Free energy of the spin-½ transverse-field Ising antiferromagnet on the stacked honeycomb lattice at T = 2

The infinite stacked honeycomb lattice has sites A and B in each cell (x,y,z). The bonds are A–A(0,0,1), A–B, A–B(−1,0,0), A–B(0,−1,0), B–B(0,0,1) and their translates, where a bare letter means cell 0. Each site has Pauli matrices X, Y, Z, and H is the sum of XᵢXⱼ over bonds and −Zᵢ over sites. Bound f = −T ln tr e^(−H/T) per site.

Bounds are rounded outwards (lower ones down, upper ones up). Gaps and their scale Δ come from the printed numbers, and Δ is rounded up.

Cover the lattice with copies of a tile of N sites. The product of their Gibbs states gives Nf ≤ −T ln tr e^(−H_tile/T) + ⟨cut bonds⟩ (Gibbs–Bogoliubov). For a lower bound, put bonds related by H's symmetries in one class, and divide each coupling in the tile by the share of its class that the tiles keep. H is then the mean of that tiling's symmetric images, and as f is concave in H, Nf is at least the scaled tile's free energy.

The tile 1 = A, 2 = B has these levels.
even number of ↓: on ↑↑, ↓↓, [−2, 1; 1, 2] gives −√5, √5
odd number of ↓: on ↑↓, ↓↑, [0, 1; 1, 0] gives −1, 1
The trace is e^(1.1180) + e^(1/2) + e^(−1/2) + e^(−1.118) ≈ 5.641, and the cut bonds average zero, so f ≤ −1.7300. It lacks a class of bond, and so gives no lower bound.

The tile 1 = A(0,0,−1), 2 = B(0,0,−1), 3 = A, 4 = B, repeated by (1,0,0), (0,1,0) and (0,0,2), has these levels.
even number of ↓: the characteristic polynomial has the factor E⁴ − 32E² + 128, and the levels are −5.226, −2.165, 0 (×4), 2.165, 5.226
odd number of ↓: −2 − 2√2, −2 (×2), 2 − 2√2, −2 + 2√2, 2 (×2), 2 + 2√2
With them unrounded, the trace is e^(2.61) + e^(2.41) + e^(1.08) + 2e^(1) + e^(0.41) + … ≈ 40.62, so f ≤ −1.8521. Scaling 1–2, 3–4 by 3 and 1–3, 2–4 by 2 makes the trace e^(5.212) + e^(5.193) + e^(1.68) + e^(1.62) + e^(0.62) + … ≈ 382.66, so f ≥ −2.9736.

These are the bounds from the most compact tiles found, with times that leave out that search.
N | bonds kept | f ≥ | f ≤ | time
2 | 1 of 5 | – | −1.7300 | <0.01 s
4 | 4 of 10 | −2.9736 | −1.8521 | <0.01 s
6 | 7 of 15 | −2.8889 | −1.8951 | 0.01 s
8 | 10 of 20 | −2.8211 | −1.9168 | 0.04 s
10 | 13 of 25 | −2.7942 | −1.9300 | 0.5 s

Now order the sites by z, then y, then x, then letter. Give each a shield, a few earlier sites, and let h be its bonds to earlier sites plus its field. By strong subadditivity, f is at least the mean over sites of ⟨h⟩ − T[S(site and shield) − S(shield)]. Each term alone is at least −T ln λmax(R), where R is e^(−h/T) traced over the site.
A has the earlier neighbours B(−1,0,0), B(0,−1,0), A(0,0,−1), and R has eigenvalues 2.521 (×6), 5.066 (×2). Its shield then grows by B(0,0,−1), B(1,−1,0).
B has the earlier neighbours A, B(0,0,−1), and R has eigenvalues 2.255 (×2), 3.386 (×2). Its shield then grows by B(1,−1,0), A(0,1,−1), A(1,0,−1).
So −ln(5.066 × 3.386) gives f ≥ −2.85. The Markov entropy decomposition instead minimizes that mean over density matrices that agree wherever their images under H's symmetries overlap, with shields grown to k sites. Its gap to the best tiling's f ≤ −1.9300 is given relative to Δ = 1.25, the most that the best lower bound lets f lie below −T ln 2.
k | unknown averages | f ≥ | gap/Δ | time
2 | 45 | −2.7589 | 66% | 0.1 s
3 | 93 | −2.6983 | 61% | 0.2 s
4 | 339 | −2.6444 | 57% | 1 s
5 | 1638 | −2.6295 | 56% | 23 s

These are some uncertified averages in the density matrices that attain those bounds, with a dash where none of them holds the sites.
average | k = 2 | k = 3 | k = 5
⟨XX⟩ on A, A(0,0,1) | −0.809 | −0.844 | −0.891
⟨XX⟩ on A, B | −0.809 | −0.822 | −0.894
⟨Z⟩ on A | 0.204 | 0.215 | 0.209
⟨XX⟩ on B(−1,0,0), B(0,−1,0) | 0.958 | 0.844 | 0.896
⟨XX⟩ on B(−1,0,0), A(0,0,−1) | 0.958 | 0.905 | 0.892
⟨XX⟩ on A, B(1,−1,0) | – | −0.916 | −0.896
⟨XX⟩ on B(0,0,−1), B(1,−1,0) | – | −0.947 | −0.926

With translations as the only lattice symmetry, k = 3 gives −2.7160. For comparison, the high-temperature series −T ln 2 − (7/4)T⁻¹ − (3/8)T⁻³ is no bound. It is set beside the bounds on f here.
T | k = 3 ≥ | tiles ≤ | series
8 | −5.881 | −5.688 | −5.765
4 | −3.471 | −3.056 | −3.216
2 | −2.699 | −1.930 | −2.308
1 | −2.603 | −1.601 | −2.818
1/2 | −2.601 | −1.543 | −6.847